The saturation field of the spin-(1, 3/2) Heisenberg chain with biquadratic exchange

Each cell n ∈ ℤ has spins aₙ and bₙ of lengths 1 and 3/2 (ħ = 1), and

H = H₀ − h Sᶻ_total, with H₀ = Σₙ [aₙ·bₙ + bₙ·aₙ₊₁ − 0.5 [(aₙ·bₙ)² + (bₙ·aₙ₊₁)²]].

Bracket h_sat, the least h at which the polarized state is a ground state.

Bounds and percentage ranges are rounded outwards (lower ends down, upper ends up). Excesses come from the printed numbers.

The polarized state has ⟨H₀⟩ = 2 × 3/2 − 2 × 0.5 × 9/4 = 0.75 per cell. A magnon (one spin lowered by a step) of momentum k costs an eigenvalue of h + T, where the Hermitian matrix T has

T_aa = −2.25, T_bb = −1.5, T_ab = 0.375√6 (1 + e^(−ik)).

With u = cos k, det(h + T) = h² − 3.75h − 1.6875u + 1.6875. This is h(h − 3.75) at k = 0 and (h − 1.5)(h − 2.25) at k = π. Over all k, the largest root in h occurs at k = 0. Below it a magnon lowers the energy, so h_sat ≥ h₁ = 3.75, where det(h + T) = −1.6875(u − 1).

N magnons that change H₀ by E prove h_sat ≥ −E/N. A site named twice is lowered twice. On Bloch sums of the magnon pairs a₁a₁, a₁b₁, b₁b₁ and b₁a₂ with momentum 0, H₀ changes by [[−7.5, 0.875√6, −√3, 0.875√6], [0.875√6, −4, 1.25√2, 0], [−√3, 1.25√2, −4, 1.25√2], [0.875√6, 0, 1.25√2, −4]], with lowest level at most −10.4592, so h_sat ≥ 5.2296, above h₁. Each row below limits the span from the first magnon to the last, in sites ordered a₁, b₁, a₂, …, which cramps the larger N.

N | greatest span | states | momentum | mean span | h_sat ≥ | above h₁?
2 | 48 | 98 | 0 | 0.3 | 5.3038 | yes
3 | 24 | 649 | 0 | 3.4 | 4.8277 | yes
4 | 12 | 884 | 0 | 6.9 | 5.2702 | yes
5 | 8 | 856 | 0 | 5.5 | 4.9569 | yes
6 | 6 | 605 | 0 | 4.9 | 4.8458 | yes

The two magnons favour a₁a₁ (54%), b₁b₁ (15%) and a₁b₁ (14%), with the rest spread over other configurations.

From above, H is the sum of the translates of

K = a₁·b₁ + b₁·a₂ − (1/2) [(a₁·b₁)² + (b₁·a₂)²] − h[(1/2) (aᶻ₁ + aᶻ₂) + bᶻ₁],

whose polarized state lies below all its states with 1, 2, 3 and 4 magnons beyond h ≈ 3.750, 5.573, 5.073 and 4.654 respectively (no larger number needs more than the highest of these), so h_sat ≤ 5.573. Longer runs of sites, and added terms that cancel between translates, give these upper bounds:

best cluster tried of each length | equal shares | best terms added | excess over 5.3038 | time
a₁b₁a₂ | 5.573 | 5.573 | 5.1% | 0.07 s
a₁…b₂ | 7.691 | 5.369 | 1.2% | 0.2 s
a₁…a₃ | 6.920 | 5.323 | 0.36% | 0.5 s
a₁…b₃ | 6.493 | 5.30971 | 0.11% | 8 s

So 5.3038 ≤ h_sat ≤ 5.30971, which exceeds h₁ by 41.4 to 41.6%. The lower bound comes from the row with N = 2 and greatest span 48, and the upper from the row a₁…b₃, by separate certificates that are not printed.

With coupling g on (aₙ·bₙ)² + (bₙ·aₙ₊₁)², and 2, 3 and 4 magnons kept within spans of only 32, 16 and 10 sites, which can understate or hide their binding:

g | h₁ | reached at | from 2 to 4 magnons | best upper bound on a₁…a₃
−0.25 | 4.375 | k = 0 | 4.6664 (N = 2) | 4.7273
−0.75 | 3.125 | k = 0 | 6.0506 (N = 2) | 6.0562
−1 | 2.5 | k = 0 | 6.8251 (N = 2) | 6.8269
−1.5 | 1.25 | k = 0 | 8.4043 (N = 2) | 8.4045